Landau levels with both Rashba and Dresselhaus coupling

An electron in the continuum plane has H = ½π² + 0.4(σ_xπ_y − σ_yπ_x) + 0.1(σ_xπ_x − σ_yπ_y) − 0.05σ_z, with π = p + 0.25(−y, x) for a field B = 0.5, Pauli matrices σ and ħ = m = e = 1. With n the Landau index, the parity (−1)ⁿσ_z is conserved. Enclose E, the third Landau level of parity +1.

Bounds, including intermediate ones, are rounded outwards (lower ones down, upper ones up). Relative gaps and percentages come from the printed numbers.

The state (n, σ_z) has energy ½(n + ½) − 0.05σ_z. The Rashba term joins (n, ↑) to (n + 1, ↓), with the squared element 2·0.5·0.4²(n + 1) = 0.16(n + 1). The Dresselhaus term joins (n, ↓) to (n + 1, ↑), with 0.01(n + 1). The sector is a chain with energies aᵢ and bonds bᵢ from i to i + 1:
i | n, spin | aᵢ | bᵢ²
0 | 0, ↑ | 0.2 | 0.16
1 | 1, ↓ | 0.8 | 0.02
2 | 2, ↑ | 1.2 | 0.48
3 | 3, ↓ | 1.8 | 0.04
4 | 4, ↑ | 2.2 | 0.8
5 | 5, ↓ | 2.8 | 0.06
6 | 6, ↑ | 3.2 | 1.12
7 | 7, ↓ | 3.8 | 0.08
8 | 8, ↑ | 4.2 | 1.44
9 | 9, ↓ | 4.8 | 0.1

Cutting the chain gives upper bounds. For lower bounds, Cauchy–Schwarz trades each bond b of the tail for shifts −w and −b²/w of its two sites. If the tail then stays above ε, there are at most as many levels below ε as negative pivots dᵢ = aᵢ − ε − bᵢ²/dᵢ₊₁.

Keep 4 sites, with w alternating between 0.058 and 0.47 from b₃ on. Site 4 becomes 2.2 − 0.47 − 0.04/0.058 ≥ 1.0403, and site 5 becomes 2.8 − 0.058 − 0.8/0.47 ≥ 1.0398. Every two sites these rise by 0.66 and 0.32. At ε = 1.0317:
  d₃ = 0.7683 − 0.058 ≈ 0.7103
  d₂ = 0.1683 − 0.48/0.7103 ≈ −0.50747
  d₁ = −0.2317 + 0.02/0.50747 ≈ −0.192289
  d₀ = −0.8317 + 0.16/0.192289 ≈ 0.00038
With two negative pivots, E ≥ 1.0317. The plain cut at ε = 1.0350 has
  d₃ = 0.765
  d₂ = 0.165 − 0.48/0.765 ≈ −0.46245
  d₁ = −0.235 + 0.02/0.46245 ≈ −0.191752
  d₀ = −0.835 + 0.16/0.191752 ≈ −0.00059
With three negative pivots, E ≤ 1.0350.

Keep 8 sites, with w alternating between 0.029 and 0.39 from b₇ on. Site 8 becomes 4.2 − 0.39 − 0.08/0.029 ≥ 1.051379310, and site 9 becomes 4.8 − 0.029 − 1.44/0.39 ≥ 1.078692307. Every two sites these rise by 0.31 and 0.18. At ε = 1.031839020:
  d₇ = 2.76816098 − 0.029 ≈ 2.739161
  d₆ = 2.16816098 − 1.12/2.739161 ≈ 1.7592767
  d₅ = 1.76816098 − 0.06/1.7592767 ≈ 1.73405605
  d₄ = 1.16816098 − 0.8/1.73405605 ≈ 0.70681488
  d₃ = 0.76816098 − 0.04/0.70681488 ≈ 0.711569076
  d₂ = 0.16816098 − 0.48/0.711569076 ≈ −0.506404591
  d₁ = −0.23183902 + 0.02/0.506404591 ≈ −0.1923449073
  d₀ = −0.83183902 + 0.16/0.1923449073 ≈ 0.0000000042
With two negative pivots, E ≥ 1.031839020. The plain cut at ε = 1.031839115 has
  d₇ = 2.768160885
  d₆ = 2.168160885 − 1.12/2.768160885 ≈ 1.763560124
  d₅ = 1.768160885 − 0.06/1.763560124 ≈ 1.7341387957
  d₄ = 1.168160885 − 0.8/1.7341387957 ≈ 0.7068367961
  d₃ = 0.768160885 − 0.04/0.7068367961 ≈ 0.71157073545
  d₂ = 0.168160885 − 0.48/0.71157073545 ≈ −0.5064031128
  d₁ = −0.231839115 + 0.02/0.5064031128 ≈ −0.19234488699
  d₀ = −0.831839115 + 0.16/0.19234488699 ≈ −0.0000000030
With three negative pivots, E ≤ 1.031839115.

In exact arithmetic, with gaps relative to the cyclotron energy 0.5:
sites | first w | lower | upper | relative gap | seconds
3 | 0.71 | 1.02 | 1.27 | 0.50 | 0.04
4 | 0.058 | 1.0317 | 1.0350 | 0.0066 | 0.04
5 | 0.47 | 1.0318 | 1.0331 | 0.0026 | 0.04
6 | 0.035 | 1.031838 | 1.031877 | 7.8e-5 | 0.04
8 | 0.029 | 1.031839020 | 1.031839115 | 1.9e-7 | 0.04
10 | 0.027 | 1.03183902154 | 1.03183902164 | 2.0e-10 | 0.04

The eigenstate's weights on sites 0 to 7 are about 0.16627, 0.71907, 0.05608, 0.05316, 0.00426, 0.00113, 2.2e-5 and 3.3e-6 (uncertified). They give ⟨σ_z⟩ ≈ −0.547. Second-order perturbation theory from site 2 gives 1.2 + 0.02/0.4 − 0.48/0.6 ≈ 0.450, which is below the best lower bound by 116% of 0.5.

The first three levels of each parity:
parity | level | lower | upper
+1 | 1 | −0.00436 | −0.00435
+1 | 2 | 0.70079 | 0.70080
+1 | 3 | 1.03183 | 1.03184
−1 | 1 | 0.23585 | 0.23586
−1 | 2 | 0.41358 | 0.41359
−1 | 3 | 1.11096 | 1.11097
The ground level has parity +1, and the first gap lies between 0.24020 and 0.24022, against 0.1 without spin–orbit coupling.